Local-energy lower bounds in the S sector of charges −2, −1, +2 with masses 4, 1, 1

Particles 1, 2 and 3 have charges −2, −1, +2 and masses 4, 1, 1, and move in continuous space. With ħ = 1,
H = p₁²/8 + p₂²/2 + p₃²/2 − 4/r₁ − 2/r₂ + 2/r₁₂,
where r₁ and r₂ are measured from particle 3 and p₃ = −p₁ − p₂.
The S sector has L = 0 and even parity. Its continuum starts at E∞ = −6.4, the 1s energy of the pair (1, 3), whose reduced mass is 0.8. Bound the bottom E₁ of its spectrum from below without knowing any higher level, with gaps relative to |E∞|.

Bounds are rounded outwards (lower ones down, upper ones up). Gaps come from the printed numbers, as does the final percentage, which is rounded up.

Barta's inequality. Take φ = exp(−S), which needn't be normalizable. Writing ψ = φf gives ⟨H⟩ = ∫ |φ|² Σᵢ|∇ᵢf|²/(2mᵢ) + ⟨Hφ/φ⟩, so E₁ is at least the infimum of the local energy Hφ/φ = V + Σᵢ(ΔᵢS − |∇ᵢS|²)/(2mᵢ). The poles of the potential V cancel if S's slope in each distance is exactly that pair's reduced mass times its attraction, here 0.8 × 4, 0.5 × 2 and −0.8 × 2. That gives S₀ = 3.2r₁ + r₂ − 1.6r₁₂ and, with θᵢ the angle at particle i,
Hφ/φ = −9 + 1.28 cos θ₁ + 1.6 cos θ₂ − 3.2 cos θ₃.
This is least on a straight line, since a stationary triangle would need all three cosines' coefficients to share a strict sign. With particle 1, 2 or 3 in the middle it is −11.88, −12.52 or −2.92, so E₁ ≥ −12.52. Dropping the repulsion and p₃² gives −34, which is worse. From above, 140 Hylleraas terms reach only −6.3999017, so the bound is E₁ ≤ E∞ ≤ −6.4000000.

Cubic corrections. Take S = S₀ + P/(ℓ² + r₁² + r₂²) with ℓ = 1, where the cubic P leaves those slopes unchanged wherever two particles meet. Hφ/φ is concave in P, so the best P solves a convex problem. Its terms were dropped one at a time, always the one least missed on a sample of triangles. The table admits them in the reverse order, and gives the best bound so far:
term added | E₁ ≥ | gap/|E∞|
r₁₂² | −12.52 | 0.96
r₁³ | −12.24 | 0.91
r₂(r₁² − r₁₂²) | −10.34 | 0.62
r₂³ | −9.77 | 0.53
r₁(r₂² − r₁₂²) | −9.66 | 0.51
r₁₂³ | −9.61 | 0.50
[r₁r₂(r₁ + r₂ − r₁₂) + r₁₂(r₁² + r₂²)/2] | −8.2 | 0.28
r₁² | −8.16 | 0.28
r₁₂(r₁² − r₂²) | −7.93 | 0.24
r₂² | −7.89 | 0.23
With all the terms, ℓ = 0.2 gives −9.25, ℓ = 0.6 gives −8.24, ℓ = 3 gives −8.88 and ℓ = 7 gives −10.57.

Certificates. Clearing denominators turns Hφ/φ − E into a polynomial of degree 11, and its Bernstein coefficients are checked to be nonnegative on boxes of size and shape that cover all triangles, however large. With P's coefficients rounded, which can cost a little,
P = 1.2r₁₂² − r₁³ − 0.76r₂(r₁² − r₁₂²) proves E₁ ≥ −10.39;
P = 1.26r₁₂² − 1.82r₁³ − 1.31r₂³ − 1.32r₁₂³ − 1.64r₁(r₂² − r₁₂²) − 2r₂(r₁² − r₁₂²) + 2.32[r₁r₂(r₁ + r₂ − r₁₂) + r₁₂(r₁² + r₂²)/2] proves E₁ ≥ −8.2;
P = 0.889r₁² + 1.26r₁₂² − 1.68r₁³ − 1.29r₂³ − 1.15r₁₂³ − 1.62r₁(r₂² − r₁₂²) − 1.63r₂(r₁² − r₁₂²) − 0.549r₁₂(r₁² − r₂²) + 2.07[r₁r₂(r₁ + r₂ − r₁₂) + r₁₂(r₁² + r₂²)/2] proves E₁ ≥ −7.95. On a few triangles, the local energy of S₀ compares as follows with that for the last P, whose three parts use the unrounded slopes:
r₁, r₂, r₁₂ | Hφ/φ for S₀ | S's three slopes | V | terms linear in S | quadratic term | Hφ/φ
0.3, 0.6, 0.3 | −11.9 | 3.35, 0.479, −0.520 | −10.0 | 13.9 | −9.2 | −5.3
0.3, 0.6, 0.9 | −2.9 | 3.39, 1.08, 0.0207 | −14.4444 | 16.6650 | −4.7251 | −2.5045
0.3, 1.5, 1.2 | −11.9 | 3.16, −0.175, 0.725 | −13.00 | 13.16 | −5.33 | −5.17
0.6, 0.3, 0.3 | −12.5 | 2.81, 0.967, −0.726 | −6.7 | 8.9 | −9.1 | −6.9
0.6, 0.9, 1.2 | −5.9 | 2.81, 0.629, 0.358 | −7.2 | 5.1 | −5.4 | −7.5
0.9, 1.2, 1.5 | −7.0 | 2.36, 0.451, 0.461 | −4.8 | 2.3 | −4.1 | −6.6
1.2, 1.5, 0.3 | −11.9 | 2.91, 0.233, −0.829 | 2.0 | 0.9 | −6.9 | −4.0
1.5, 0.6, 1.2 | −10.4 | 1.46, 1.24, 0.0720 | −4.3 | 5.0 | −4.0 | −3.3

What holds the cubic bound down at ℓ = 1. The dual optimum (uncertified) is a distribution over the triangles where Hφ/φ is least. Each row merges nearby triangles and shows the heaviest:
weight | r₁, r₂, r₁₂
51% | 0.51, 1.31, 1.55
19% | infinitely large, as 1.00 : 1.00 : ≈ 0 (flat)
12% | ≈ 0, 1.00, 1.00 (flat)
11% | 0.381, 0.381, ≈ 0 (flat)
4% | 0.583, ≈ 0, 0.583 (flat)
2% | infinitely large, as ≈ 0 : 1.00 : 1.00 (flat)
1% | all others

Higher degrees. Take S = S₀ + P/(ℓ² + r₁² + r₂²)ⁿ, with P of degree 2n + 1 and ℓ from a coarse scan:
n | coefficients | ℓ | E₁ ≥ | gap/|E∞| | seconds
1 | 10 | 1 | −7.89 | 0.23 | 0.5
2 | 40 | 1 | −6.4173 | 0.0027 | 6
3 | 98 | 0.8 | −6.4000642 | 1.0e-5 | 60
At n = 3 the search stopped at its tolerance, 1e-5 of the energy.
So −6.4000642 ≤ E₁ ≤ −6.4000000. That doesn't decide whether particle 2 binds, but any binding is under 0.0011% of |E∞|.